Handy–Bessis bounds for the potential 2/r + r² + 0.1r³ + r⁴ (five dimensions, ℓ = 0)

A particle in five dimensions has H = ½p² + V(r), with V = 2/r + r² + 0.1r³ + r⁴ and ħ = m = 1. Its angular momentum is ℓ = 0. Bound the lowest level of this sector, E₀.

Bounds, including derived ones, are rounded outwards (lower ones down, upper ones up). Widths come from the printed numbers.

The reduced radial function u obeys −0.5u″ + Uu = Eu, with U = r⁻² + 2r⁻¹ + r² + 0.1r³ + r⁴, and vanishes at the origin like r². The lowest state has no node, so μₜ = ∫rᵗ Gu dr, with G = r², are the moments of a positive measure. For a test function Gh, (H − E)Gh = GR with
  R = −0.5h″ − 2r⁻¹h′ + (r⁴ + 0.1r³ + r² + 2r⁻¹ − E)h.
At E = E₀, ∫GRu dr = 0. Taking h = rᵗ gives
  μₜ₊₄ + 0.1μₜ₊₃ + μₜ₊₂ − Eμₜ + 2μₜ₋₁ − 0.5t(t + 3)μₜ₋₂ = 0
With μ₀ = 1, in terms of E, μ₁, μ₋₁, μ₂ and μ₃,
  μ₄ = E − 2μ₋₁ − μ₂ − 0.1μ₃
  μ₅ = −2 − 0.1E + Eμ₁ + 2.2μ₋₁ + 0.1μ₂ − 0.99μ₃
  μ₆ = 5.2 − 0.99E − 2μ₁ − 0.1Eμ₁ + 1.78μ₋₁ + 0.99μ₂ + Eμ₂ + 0.199μ₃
  μ₇ = (14800 + 1990E + 92000μ₁ − 9900Eμ₁ − 23780μ₋₁ − 21990μ₂ − 1000Eμ₂ + 9701μ₃ + 10000Eμ₃)/10000

Their Hankel matrix must be positive, also when weighted by r⁻¹. For instance,
  μ₂μ₄ − μ₃² = Eμ₂ − μ₂² − 0.1μ₂μ₃ − 2μ₂μ₋₁ − μ₃² ≥ 0
  μ₃μ₅ − μ₄² = −E² + 2Eμ₂ − 2μ₃ + 0.1Eμ₃ + 4Eμ₋₁ + Eμ₁μ₃ − μ₂² − 0.1μ₂μ₃ − 4μ₂μ₋₁ − μ₃² + 1.8μ₃μ₋₁ − 4μ₋₁² ≥ 0
Where that fails, some h has R > 0, which the integral above forbids at E₀. At E = 6.6,
  h = r² − 4r + 4.1
  h′ = 2r − 4
  h″ = 2
  R = r⁶ − 3.9r⁵ + 4.7r⁴ − 3.59r³ − 2.5r² + 28.4r − 40.06 + 16.2r⁻¹
R is positive for r > 0, with minimum 0.17 at r ≈ 0.913. As h > 0 too, the local energy E + R/h exceeds E, and E₀ > 6.6 (Barta).
At E = 8.8,
  h = r⁴ − 5.5r³ + 10r² − 5.6r − 0.68
  h′ = 4r³ − 16.5r² + 20r − 5.6
  h″ = 12r² − 33r + 20
  R = r⁸ − 5.4r⁷ + 10.45r⁶ − 10.1r⁵ − 0.04r⁴ + 44.732r³ − 113.68r² + 118.78r − 55.216 + 9.84r⁻¹
R is positive for r > 0, with minimum 0.022 at r ≈ 1.29. Here h changes sign at r ≈ 1.63. Kept only where h < 0, so that hR < 0, the test function is a trial state of energy below E, so E₀ < 8.8.
The table has the best bounds found as more moments are used, each with an exactly checked h. Diagonalization guides the search for E. The interval's width is relative to the first excitation energy in this sector, E₁ − E₀ ≈ 6.20.

moments up to | matrix size | E₀ | width | seconds
r⁴ | 3 | ≥ 3.5 | — | 0.01
r⁶ | 4 | ≥ 6.9 | — | 0.02
r⁸ | 5 | [6.9, 8.6] | 0.27 | 0.02
r¹⁰ | 6 | [7.76, 8.23] | 0.076 | 0.03
r¹² | 7 | [7.856, 7.943] | 0.014 | 0.04
r¹⁴ | 8 | [7.894, 7.910] | 0.0026 | 0.04
r¹⁶ | 9 | [7.9013, 7.9039] | 4.2×10⁻⁴ | 0.07
r²⁰ | 11 | [7.902443, 7.90253] | 1.4×10⁻⁵ | 0.09
r²⁴ | 13 | [7.90246561, 7.9024686] | 4.8×10⁻⁷ | 0.1
r²⁸ | 15 | [7.90246608, 7.90246618] | 1.6×10⁻⁸ | 0.2

With moments up to r¹⁰: without the matrix weighted by r⁻¹, only E₀ ≥ 2.7 is found. Any positive factor may multiply both the measure and the test function, which changes the recursion. With moments up to r¹⁰, and factors scaled to the diagonalized state's size:

factor | E₀ | width
exp(−r) | [7.80, 8.10] | 0.048
exp(−3r) | [7.77, 8.05] | 0.045
exp(−6r) | [7.54, 7.99] | 0.073
exp(−0.5r²) | [7.863, 7.950] | 0.014
exp(−r²) | [7.885, 7.913] | 0.0045
exp(−3r²) | [−2.5, 8.35] | 1.8

With the factor exp(−r²),
  R = −0.5h″ + (2r − 2r⁻¹)h′ + (r⁴ + 0.1r³ − r² + 5 + 2r⁻¹ − E)h
  μₜ₊₄ + 0.1μₜ₊₃ − μₜ₊₂ + [(2t + 5) − E]μₜ + 2μₜ₋₁ − 0.5t(t + 3)μₜ₋₂ = 0
At E = 7.84,
  h = r⁴ − 4.2r³ + 4r² − 0.07r + 2.7
  h′ = 4r³ − 12.6r² + 8r − 0.07
  h″ = 12r² − 25.2r + 8
  R = r⁸ − 4.1r⁷ + 2.58r⁶ + 4.53r⁵ + 3.853r⁴ − 10.932r³ − 20.46r² + 45.8588r − 27.808 + 5.54r⁻¹
R is positive for r > 0, with minimum 0.027 at r ≈ 1.11. Also h > 0, so E₀ > 7.84.
At E = 7.916,
  h = r⁶ − 7.3r⁵ + 19r⁴ − 22.2r³ + 16.8r² − 10.98r − 3.93
  h′ = 6r⁵ − 36.5r⁴ + 76r³ − 66.6r² + 33.6r − 10.98
  h″ = 30r⁴ − 146r³ + 228r² − 133.2r + 33.6
  R = r¹⁰ − 7.2r⁹ + 17.27r⁸ − 13r⁷ + 4.664r⁶ − 36.8132r⁵ + 33.168r⁴ + 126.1222r³ − 288.2588r² + 243.45768r − 94.50012 + 14.1r⁻¹
R is positive for r > 0, with minimum 0.0057 at r ≈ 0.950. Here h changes sign at r ≈ 2.46, so E₀ < 7.916.

moments up to | E₀ with this factor | width | seconds
r⁴ | ≥ 7.0 | — | 0.02
r⁶ | [7.0, 8.09] | 0.18 | 0.02
r⁸ | [7.861, 8.08] | 0.035 | 0.03
r¹⁰ | [7.885, 7.913] | 0.0045 | 0.04
r¹² | [7.9005, 7.9042] | 6.0×10⁻⁴ | 0.05
r¹⁴ | [7.90228, 7.90281] | 8.5×10⁻⁵ | 0.05
r¹⁶ | [7.90241, 7.902483] | 1.2×10⁻⁵ | 0.06
r²⁰ | [7.9024650, 7.90246624] | 2.0×10⁻⁷ | 0.1

Together, these bounds put E₀ in [7.90246608, 7.90246618].

Perturbation theory about the Coulomb potential −6/r, whose lowest state is r² exp(−3r), multiplies that state by 1 + h₁ + h₂ + …, with
  h₁ = (12960r − 1443r² − 962r³ − 387r⁴ − 216r⁵)/3240
Its partial sums, of the terms as rounded, compare with the best bounds on E₀ as follows.

order | energy term | sum | (sum − nearer bound)/(E₁ − E₀)
0 and 1 | 2101/216 ≈ 9.73 | 9.73 | 0.29
2 | ≈ −4.99 | 4.74 | −0.51
3 | ≈ 42.57 | 47.31 | 6.4
4 | ≈ −1817.77 | −1770.46 | −290

Let E* be the lowest level for ℓ = 1. With test functions r³ exp(−r²) h,
  R = −0.5h″ + (2r − 3r⁻¹)h′ + (r⁴ + 0.1r³ − r² + 7 + 2r⁻¹ − E)h
  μₜ₊₄ + 0.1μₜ₊₃ − μₜ₊₂ + [(2t + 7) − E]μₜ + 2μₜ₋₁ − 0.5t(t + 5)μₜ₋₂ = 0
  μ₄ = −7 + E − 2μ₋₁ + μ₂ − 0.1μ₃
  μ₅ = −1.3 − 0.1E − 9μ₁ + Eμ₁ + 3.2μ₋₁ − 0.1μ₂ + 1.01μ₃
  μ₆ = 0.13 + 1.01E − 1.1μ₁ − 0.1Eμ₁ − 2.32μ₋₁ − 9.99μ₂ + Eμ₂ − 0.201μ₃
At E = 10.2,
  h = r⁴ − 3.8r³ + 3.2r² − 0.3r + 3.03
  h′ = 4r³ − 11.4r² + 6.4r − 0.3
  h″ = 12r² − 22.8r + 6.4
  R = r⁸ − 3.7r⁷ + 1.82r⁶ + 3.82r⁵ + 4.6r⁴ − 8.037r³ − 26.07r² + 52.36r − 32.696 + 6.96r⁻¹
R is positive for r > 0, with minimum 0.025 at r ≈ 1.16. Also h > 0, so E* > 10.2.
At E = 10.5,
  h = r⁴ − 20r³ + 140r² − 170r − 60
  h′ = 4r³ − 60r² + 280r − 170
  h″ = 12r² − 120r + 280
  R = r⁸ − 19.9r⁷ + 137r⁶ − 136r⁵ − 212.5r⁴ + 116r³ + 72r² + 775r − 1110 + 390r⁻¹
R is positive for r > 0, with minimum 1.2 at r ≈ 1.44. Here h changes sign at r ≈ 1.91, so E* < 10.5.
Moments up to r²⁰ put E* in [10.2427733, 10.24277448], and E* − E₀ in [2.34030712, 2.34030840].